Barta bounds for the 3dδ level of NHe⁸⁺ at R = 1.2

An electron in ℝ³ has H = −½Δ − 7/r_A − 2/r_B in atomic units, with A and B fixed 1.2 apart. With ξ = (r_A+r_B)/1.2 and η = (r_B−r_A)/1.2, 3dδ is ρ²e^(2iφ)f(ξ)g(η), in cylindrical ρ and φ, where f has no node and g has no node. We enclose its energy E without any integral.

Bounds are rounded outwards (lower ones down, upper ones up). Gaps come from the printed bounds.

The atomic ψ = ρ²e^(2iφ)exp(−(7/3)r_A) has Hψ/ψ = −49/18 − 2/r_B, which has no floor. With both cusps, ρ²e^(2iφ)exp(−(7/3)r_A − (2/3)r_B) has Hψ/ψ = −53/18 − (14/9)cos θ, where AB subtends θ at the electron, so −9/2 ≤ E ≤ −25/18.

For E = −(25/18)p², 2r_Ar_B(H−E) acts on fg as the sum of
X = −(ξ²−1)∂² − 6ξ∂ + p²(ξ²−1) − 10.8ξ and Y = −(1−η²)∂² + 6η∂ + p²(1−η²) − 6η.
X's lowest eigenvalue α and Y's lowest β grow with p and cancel at 3dδ, so α + β ≥ 0 at some p proves E ≥ −(25/18)p². By Barta's inequality they lie within the ranges of Xf/f and Yg/g for positive trial functions.

From below, take p = 1.695, t = (ξ−1)/(ξ+1) in [0,1), and f = (ξ+1)^(0.19) e^(−1.695ξ)h(t). Then Xf/f has the term (3.39×3.19 − 10.8)ξ ≥ 0.0141, and the rest is −1.2141 − 0.4161t − [t(1−t)²h″ + (3 − 8.4t − 1.38t²)h′]/h. Put h = exp(∫v dt) with v = 0.04. That makes the rest
−1.3341 − 0.0817t + 0.0584t² − 0.0016t³,
whose turning and end values are −1.3341 at t = 0, −1.3632 at 0.72 and −1.3590 at 1. Adding the ξ term's 0.0141, α ≥ −1.350.
Put g = exp(∫v dη) with v = 1.04 + 0.27η. Then Yg/g = 2.8730 − 6η − 2.8730η² − (1−η²)(1.3516 + 0.5616η + 0.0729η²) + 6η(1.04 + 0.27η)
= 1.5214 − 0.3216η + 0.0257η² + 0.5616η³ + 0.0729η⁴,
whose turning and end values are 1.3800 at η = −1, 1.6235 at −0.47, 1.4346 at 0.41 and 1.8600 at 1. So β ≥ 1.380, α + β ≥ 0.03, and E ≥ −(25/18)(1.695)² ≥ −3.991. Here and below, coefficients are shown rounded, but each step and value uses the exact ones.

From above, take p = 1.675, and f = (ξ+1)^(0.22) e^(−1.675ξ)h(t). Then Xf/f has the term (3.35×3.22 − 10.8)ξ ≤ −0.013, and the rest is −1.397 − 0.4884t − [t(1−t)²h″ + (3 − 8.26t − 1.44t²)h′]/h. Put h = exp(∫v dt) with v = 0.05. That makes the rest
−1.547 − 0.0779t + 0.077t² − 0.0025t³,
whose turning and end values are −1.5470 at t = 0, −1.5670 at 0.52 and −1.5504 at 1. Adding the ξ term's −0.013, α ≤ −1.560.
Put g = exp(∫v dη) with v = 1.08 + 0.17η. Then Yg/g = 2.8056 − 6η − 2.8056η² − (1−η²)(1.3364 + 0.3672η + 0.0289η²) + 6η(1.08 + 0.17η)
= 1.4692 + 0.1128η − 0.4781η² + 0.3672η³ + 0.0289η⁴,
whose turning and end values are 0.5400 at η = −1, 1.4767 at 0.14, 1.4464 at 0.67 and 1.5000 at 1. So β ≤ 1.500, α + β ≤ −0.06, and E ≤ −(25/18)(1.675)² ≤ −3.896.

At p = 1.695, α's floor −1.350 becomes −1.62 without the coefficient 0.04. At p = 1.695, β's floor 1.380 becomes −4.38 without the coefficient 1.04 and −0.24 without the coefficient 0.27. Without (ξ+1)^(0.19), Xf/f would fall like −0.63ξ and give no bound.

Tuning p and the polynomials in the two exponents, of the listed degrees in t and η, gives these bounds on E. It starts from a fit to the finite-difference results below. The slack is how far the floors lie under α and β at the true p.
degrees | lower | upper | gap/(−E) | slack under α, β | time
0, 0 | −8.13 | −2.45 | 144% | 0.3, 7 | 2 ms
0, 1 | −4.51 | −3.83 | 17% | 0.3, 1 | 20 ms
1, 2 | −3.960 | −3.924 | 0.91% | 0.001, 0.07 | 60 ms
1, 3 | −3.9411 | −3.9340 | 0.18% | 0.001, 0.007 | 60 ms
2, 4 | −3.938827 | −3.938744 | 0.0021% | 5×10⁻⁵, 4×10⁻⁵ | 50 ms
3, 6 | −3.9388031 | −3.9387975 | 0.00014% | <10⁻⁶, 8×10⁻⁶ | 70 ms

Finite differences, uncertified, give E ≈ −3.93880 and α = −β ≈ −1.470. At degree 2, the best Yg/g touches its floor at −1.00 (weight 0.09) and 0.41 (weight 0.91), the weights being the Lagrange multipliers of the search for the highest floor. As a distribution these have ⟨η⟩ = 0.28 and ⟨η²⟩ = 0.24, against the true 0.29 and 0.21.